Two qubits with Heisenberg exchange, and one mode with transverse coupling

With Pauli matrices X, Y, Z and an untruncated oscillator a, in units of a's quantum,
H = Z₁ + Z₂ + X₁X₂ + Y₁Y₂ + Z₁Z₂ + a†a + (X₁ + 0.5X₂)(a + a†).
Bound the ground energy E from below, by sums of squares and by constraints on the ground state's moments.

Bounds are rounded outwards (lower ones down, upper ones up). Gaps and percentages come from the printed numbers, unless stated otherwise.

H is real and commutes with Z₁Z₂(−1)^(a†a). A Ritz state with up to 10 quanta gives E ≤ −3.06822746, which is S ≈ 0.0682 below the uncoupled level at −3.000. Dropping the square A†A with A = X₁ + 0.5X₂ + a leaves −1.25 + Z₁ + Z₂ + Y₁Y₂ + Z₁Z₂, so E ≥ −3.2500, a gap of 2.7 S.

Any other squares A†A may be dropped too, if what remains acts on the qubits alone. Letting A combine a, a† and qubit operators of the same symmetry gives −3.06883, closing 99.7% of that gap. No single further pair of terms, a Pauli operator times a lowering and a raising operator, gains much.

Pruned and rounded, such a certificate is H = R + Σ Qᵢⱼvᵢ†vⱼ, with Q positive semidefinite and given by its lower triangle:
v = (X₁, iY₁, X₂, iY₂, iY₁Z₂, iZ₁Y₂, a, a†),
Q = [1.758; −0.678, 0.306; 0.662, −0.216, 0.287; −0.688, 0.309, −0.22, 0.315; −0.625, 0.28, −0.199, 0.284, 0.26; 0.391, −0.175, 0.125, −0.178, −0.162, 0.103; 0.747, −0.126, 0.431, −0.127, −0.116, 0.072, 0.943; 0.253, −0.126, 0.069, −0.127, −0.116, 0.072, 0, 0.057].
Expanding reproduces H's terms with oscillators, here up to adjoints:
X₁a: 0.747 + 0.253 = 1
X₂a: 0.431 + 0.069 = 0.5
a†a: 0.943 + 0.057 = 1
iY₁a: 0.126 − 0.126 = 0
iY₂a: 0.127 − 0.127 = 0
iY₁Z₂a: 0.116 − 0.116 = 0
iZ₁Y₂a: −0.072 + 0.072 = 0
What remains is R = −3.086 − 0.002Y₁Y₂, whose lowest eigenvalue gives E ≥ −3.088. This short version closes 89% of the first gap.

Allowing every A that is linear in the oscillator is the same as minimizing ⟨H⟩ over moments of degree 2 with all ⟨A†A⟩ ≥ 0, and gives −3.0682355. An eigenstate also has ⟨[H, O]⟩ = 0, which that optimum violates. For example, with shares from unrounded bounds:
[H, X₁X₂a²] = −X₁a − 2X₂a − 2X₁X₂a² + 2i(X₁Y₂a² + Y₁X₂a²) has the mean −4.6e-4. Imposed alone, it closes under 1% of what is left.
A ground state has ⟨O†[H, O]⟩ ≥ 0 as well, since O cannot lower its energy. One case limits the fourth moment:
O = a²: ⟨2X₁a†²a + X₂a†²a + 2a†²a²⟩ ≤ 0.

In the table O runs over the products whose commutator fits the degree, and ⟨Oᵢ†[H, Oⱼ]⟩ is a positive matrix.
constraints | moments | lower bound | gap/S | time
degree 2: squares | 27 | −3.0682355 | 1.2e-4 | 10 ms
and [H, O] | 27 | −3.0682292 | 2.6e-5 | 20 ms
and O†[H, O] | 27 | −3.0682291 | 2.4e-5 | 50 ms
degree 4: squares alone | 65 | −3.0682355 | 1.2e-4 | 30 ms
and O†[H, O] for O = a² | 65 | −3.0682304 | 4.3e-5 | 30 ms
and [H, O] | 65 | −3.06822817 | 1.0e-5 | 30 ms
and O†[H, O] | 65 | −3.06822766* | 2.9e-6 | 0.1 s
*Proved, but the solver was too inaccurate to tell whether these constraints give more.
Squares of degree 4 alone gain nothing, as their quartic terms cannot cancel. The solver's residuals are bounded with the ground state's ‖aᵏψ‖ ≤ 1.5ᵏ, which follows from taking those powers for O. Maximizing ⟨H⟩ under the last row's constraints gives E ≤ −3.0682274 with no trial state.

With ⟨H⟩ held below the Ritz bound, the sixth row encloses these moments of the equal mixture of ground states:
moment | first row's optimum (uncertified) | proved
⟨Z₁⟩ | 0.038 | [0.0380, 0.0381]
⟨Z₂⟩ | −0.080 | [−0.0802, −0.0801]
⟨X₁X₂⟩ | −0.983 | [−0.9832, −0.9831]
⟨Y₁Y₂⟩ | −0.959 | [−0.9593, −0.9592]
⟨Z₁Z₂⟩ | −0.951 | [−0.9510, −0.9509]
⟨X₁a⟩ | −0.151 | [−0.1513, −0.1512]
⟨X₂a⟩ | 0.136 | [0.1356, 0.1357]
⟨a²⟩ | 0.083 | [0.0834, 0.0835]
⟨a†a⟩ | 0.034 | [0.0340, 0.0341]